Quenched free energy of a disordered three-state Potts ladder

Each site of an infinite two-leg ladder has one of three colours. A step adds a rung, with weight u if its colours agree or v if not, times x for each leg along which the colour repeats. Steps are independently of type A with (u, v) = (1, 5) or B with (u, v) = (5, 1), with probabilities 3/4 and 1/4, and x = 2 throughout. Bound γ = lim ⟨ln Z⟩/N = −βf per step.

Bounds are rounded outwards (lower ones down, upper ones up), as are the least and greatest ratios below. Gaps come from the printed numbers.

The state is the last rung, alike or unlike. From the old state (row) to the new (column), the transfer matrices are A = [6 50; 5 55] and B = [30 10; 25 11].

By Jensen, averaging Z itself bounds γ from above: (3/4)A + (1/4)B = [12 40; 10 44] has the characteristic polynomial λ² − 56λ + 128 and top eigenvalue 28 + 4√41 ≈ 53.6125, so γ ≤ 3.9818. Multiplying each type's matrix by some c > 0 only adds ⟨ln c⟩ to γ, but can improve this annealed bound (Morita). Annealing shifts the types' frequencies to 0.832 and 0.168, and c = (3, 5) counters that. It gives [102 250; 85 275]/2, with eigenvalue (377 + √114929)/4 ≈ 179.0029, and subtracting (3/4) ln 3 + (1/4) ln 5 leaves γ ≤ 3.9611. Such weights on runs of 2, 3 and 4 steps give 3.9607993, 3.9607991 and 3.9607991. From below, ln Z is convex in the entries' logarithms, so each entry may be replaced by its geometric mean: [8.97209 33.4370; 7.47674 36.7807] has eigenvalue 43.9318, and γ ≥ 3.7826.

End the product of matrices with the column e = (1, 1), which doesn't change γ. A step M after the k steps W multiplies Z by a weighted mean of the ratios of WMe's components to We's, whatever came earlier. So the mean logarithms of the least and greatest ratio bound γ.
k = 0: Ae = (56, 60): 56 to 60; Be = (40, 36): 36 to 40. So (3/4) ln 56 + (1/4) ln 36 ≤ γ ≤ (3/4) ln 60 + (1/4) ln 40, or 3.914 ≤ γ ≤ 3.993.
k = 1: AAe = (3336, 3580): 417/7 to 179/3; ABe = (2040, 2180): 109/3 to 255/7; BAe = (2280, 2060): 57 to 515/9; BBe = (1560, 1396): 349/9 to 39. So (9/16) ln(417/7) + (3/16) ln(109/3) + (3/16) ln 57 + (1/16) ln(349/9) ≤ γ ≤ (9/16) ln(179/3) + (3/16) ln(255/7) + (3/16) ln(515/9) + (1/16) ln 39, or 3.9593 ≤ γ ≤ 3.9619.
k = 2: AAAe = (199016, 213580): 59.657 to 59.660; AABe = (121240, 130100): 36.340 to 36.343; ABAe = (116680, 124700): 2917/51 to 57.202; ABBe = (79160, 84580): 38.798 to 1979/51; BAAe = (135880, 122780): 3397/57 to 59.602; BABe = (83000, 74980): 36.398 to 2075/57; BBAe = (89000, 79660): 2225/39 to 57.064; BBBe = (60760, 54356): 38.936 to 1519/39. The unrounded ratios give 3.960753 ≤ γ ≤ 3.960833.
k = 3: AAAAe = (11873096, 12741980): 59.659 to 59.660; AAABe = (7232440, 7761700): 36.340 to 36.341; AABAe = (6935080, 7441900): 57.201 to 57.202; AABBe = (4703960, 5047700): 38.798 to 38.799; ABAAe = (6954280, 7432300): 59.601 to 59.602; ABABe = (4247000, 4538900): 36.398 to 36.399; ABBAe = (4517000, 4826300): 57.061 to 57.062; ABBBe = (3082360, 3293380): 38.938 to 38.939; BAAAe = (8106280, 7324780): 59.657 to 59.658; BAABe = (4938200, 4462100): 36.342 to 36.343; BABAe = (4747400, 4288700): 57.197 to 57.198; BABBe = (3220600, 2909380): 38.802 to 38.803; BBAAe = (5304200, 4747580): 59.597 to 59.599; BBABe = (3239800, 2899780): 36.401 to 36.403; BBBAe = (3466600, 3101260): 57.053 to 57.055; BBBBe = (2366360, 2116916): 38.945 to 38.947. The unrounded ratios give 3.9607975 ≤ γ ≤ 3.9608001.

Gaps are relative to the plain annealed bound's excess over the last row's midpoint, 0.0210.
k | sequences | γ ≥ | γ ≤ | gap | time
3 | 16 | 3.9607975 | 3.9608001 | 0.012% | <0.01 s
4 | 32 | 3.960798956 | 3.960799036 | 0.00038% | <0.01 s
5 | 64 | 3.960799001 | 3.960799004 | 1.4×10⁻⁵% | <0.01 s

The periodic chain AABA grows at 3.9540 per step, below γ. Long pure stretches, with eigenvalues (61 + √3401)/2 and (41 + √1361)/2, give 3.9820, above γ.